Two electrons on a 3-sphere, between two solvable couplings

Two electrons on the surface of a 3-sphere in ℝ⁴ have H = −½(∇₁² + ∇₂²) + V, with V = 2/r along the chord r, for unit radius. For a radius of 2 bohr the energy is E/4 hartree. E is the lowest level of symmetry ³Dᵉ, whose states are functions of r times x₁y₁ − x₂y₂.

Bounds are rounded outwards (lower ones down, upper ones up), and λ's fraction of the way between the solvable couplings is rounded down. Relative errors come from the printed numbers.

Write the state as f(r) times the free state with orbital momenta 0 and 2. On f, H = 4 + K + V, and means ⟨…⟩ have the weight r⁴(4 − r²)^(3/2) on [0, 2]. Here Krᵏ = ¼k(k + 8) rᵏ − k(k + 3) rᵏ⁻². With V = λ/r and ε = E − 4, f = Σcₖrᵏ needs k(k + 3)cₖ = λcₖ₋₁ + [¼(k − 2)(k + 6) − ε]cₖ₋₂, with c₀ = 1.

At λ = 0, f = 1 has ε = 0.

To end at degree 1 the series needs ε = 9/4, and then c₁ = (1/4)λ and c₂ = −9/40 + (1/40)λ². The largest zero of c₂, λ² = 9, λ ≈ 3.00000, gives the nodeless ground state f ≈ 1 + 0.7500r.

ε(λ) is concave, being a minimum of linear functions, and λ = 2 lies at least 0.66666 of the way from 0 to 3.00000, so ε ≥ 0.66666 × 9/4 ≥ 1.499. The two exact states, used as trial states, give the tangents 2 × 0.77607 ≤ 1.5522 and 9/4 − 1 × 0.72765 ≤ 1.5224, whose slopes are their means of 1/r.

At λ = 2 itself, take ε = 1, the best from a scan, and stop at degree 1, working with exact coefficients and rounding only for display:
f ≈ 1 + 0.5r
(K + V − 1)f ≈ 0.6250r.
Both are positive, so Barta gives ε ≥ 1.

⟨Krᵏ⟩ = 0 and ⟨r⟩ = μ = (4096/945)/π ≈ 1.379680 give ⟨r²⟩ = 2. So Barta's unrounded f has ⟨f²⟩ ≈ 2.8797, mean 1 + 0.516481 and variance 0.004545. The second level is 5 at λ = 0, and it rises with λ, so Temple subtracts 0.004545/(5 − 1.516481).

Against the estimate ε ≈ 1.51564226 from 14 powers:
method | ε | relative error
chord | ≥ 1.499 | 1.1%
series of degree 1 | ≥ 1 | 34%
Temple | ≥ 1.51517 | 0.031%
better tangent | ≤ 1.5224 | 0.45%
mean of Barta's f | ≤ 1.51649 | 0.056%
Hence 5.51517 ≤ E ≤ 5.51649.